Three spinless fermions in a lattice of three wells, in one dimension

Three spinless fermions (ħ = m = 1) move in the continuum between hard walls at x = ±6, in the potential v(x) = −0.5 cos(πx/2). They have the Gaussian repulsion w(r) = 0.5 exp(−4r²). E is the lowest level, and E′ the second level.

Bounds, including those on one-particle levels and Onsager's cost, are rounded outwards (lower ones down, upper ones up). Gaps come from the printed numbers.

The lowest one-particle levels are:
orbital | free wavenumber | energy to first order in v | certified at least
1 | (1/12)π | 0.034269 + 0 | −0.070201
2 | (1/6)π | 0.137078 + 0 | −0.007667
3 | (1/4)π | 0.308425 − 0.250000 | 0.035549
4 | (1/3)π | 0.548311 + 0 | 0.640680
5 | (5/12)π | 0.856736 + 0 | 0.903160
Dropping w gives E ≥ −0.070201 − 0.007667 + 0.035549 = −0.042319.

Onsager: w is positive definite, so the three particles with countercharges 0.4, 0.4 and 0.4 at −4, 0 and 4 have energy ≥ 0, self-terms included. In place of their repulsion, v gains 0.4w(|x + 4|) + 0.4w(|x|) + 0.4w(|x − 4|), at a cost of ½(3 + 0.4² + 0.4² + 0.4²)w(0) + 0.32w(4) + 0.16w(8) ≤ 0.871. The new levels give E ≥ 0.003 + 0.074 + 0.127 − 0.871 = −0.667, worse than dropping w.

A preliminary trial state gives E ≤ −0.04. Bazley's inequality w ≥ P[P(w + c)⁻¹P]⁻¹P − c holds for any projection P and shift c > 0. If P keeps the orbital products with energy under the cutoff −0.04 + 3c, all others stay at or above −0.04, and a finite matrix gives the bound. Projected singly, the pairs in the orbitals (1,2,3), even or odd under exchange, would trade means for harmonic means:
pair | number | ⟨w⟩ | 1/⟨1/(w + 0.2)⟩ − 0.2
(1,2) odd | 1 | 0.0264 − 0.0261 ≈ 0.0003 | 0.0002
(1,3) odd | 1 | 0.0515 − 0.0511 ≈ 0.0004 | 0.0002
(2,3) odd | 1 | 0.05518 − 0.05494 ≈ 0.00024 | 0.00014
First order is about −0.042319 + 0.0003 + 0.0004 + 0.00024 ≈ −0.0414. The cutoff 0.56 keeps one state and gives −0.042. The best trial state's main configurations in the first eight orbitals have these uncertified weights.
orbitals | energy | in that matrix's lowest state | in the best trial state
(1,2,3) | −0.070201 − 0.007667 + 0.035549 = −0.042319 | 1.0000 | 1.0000
all others | – | under 0.0005 | under 0.0005

Rayleigh–Ritz gives upper bounds, and gaps are relative to w's effect, 0.000839.
c | cutoff | states | lower | upper | gap | time
0.2 | 0.56 | 1 | −0.04180 | −0.04145 | 42% | 80 ms
0.3 | 0.86 | 5 | −0.04173 | −0.04145 | 33% | 80 ms
0.7 | 2.06 | 20 | −0.04161 | −0.04146 | 18% | 80 ms
1.5 | 4.46 | 79 | −0.041537 | −0.041469 | 8.1% | 0.10 s
3 | 8.96 | 261 | −0.041501 | −0.041475 | 3.1% | 0.17 s
7 | 20.96 | 1053 | −0.0414837 | −0.0414799 | 0.45% | 1.2 s
At the fixed cutoff 8.96, c = 0.15 gives −0.041711, c = 1.5 gives −0.041522, c = 3 gives −0.041501 and c = 3.3 gives only the omitted states' 8.96 − 3 × 3.3 = −0.94. Altogether −0.0414837 ≤ E ≤ −0.0414799.

The same method encloses the other states.
state | bound without w | main orbitals and weight | lower | upper | minus E
second level | 0.562812 | (1,2,4), over 99% | 0.571354 | 0.571387 | [0.6128339, 0.6128707]
third level | 0.606028 | (1,3,4), over 99% | 0.617227 | 0.617268 | [0.6587069, 0.6587517]

Other repulsions give:
w | E | E′ − E
0.05 exp(−4r²) | [−0.04224, −0.04223] | [0.60593, 0.60595]
0.125 exp(−4r²) | [−0.04211, −0.04210] | [0.60712, 0.60714]
0.25 exp(−4r²) | [−0.04190, −0.04189] | [0.60906, 0.60910]
0.75 exp(−4r²) | [−0.04110, −0.04107] | [0.61632, 0.61653]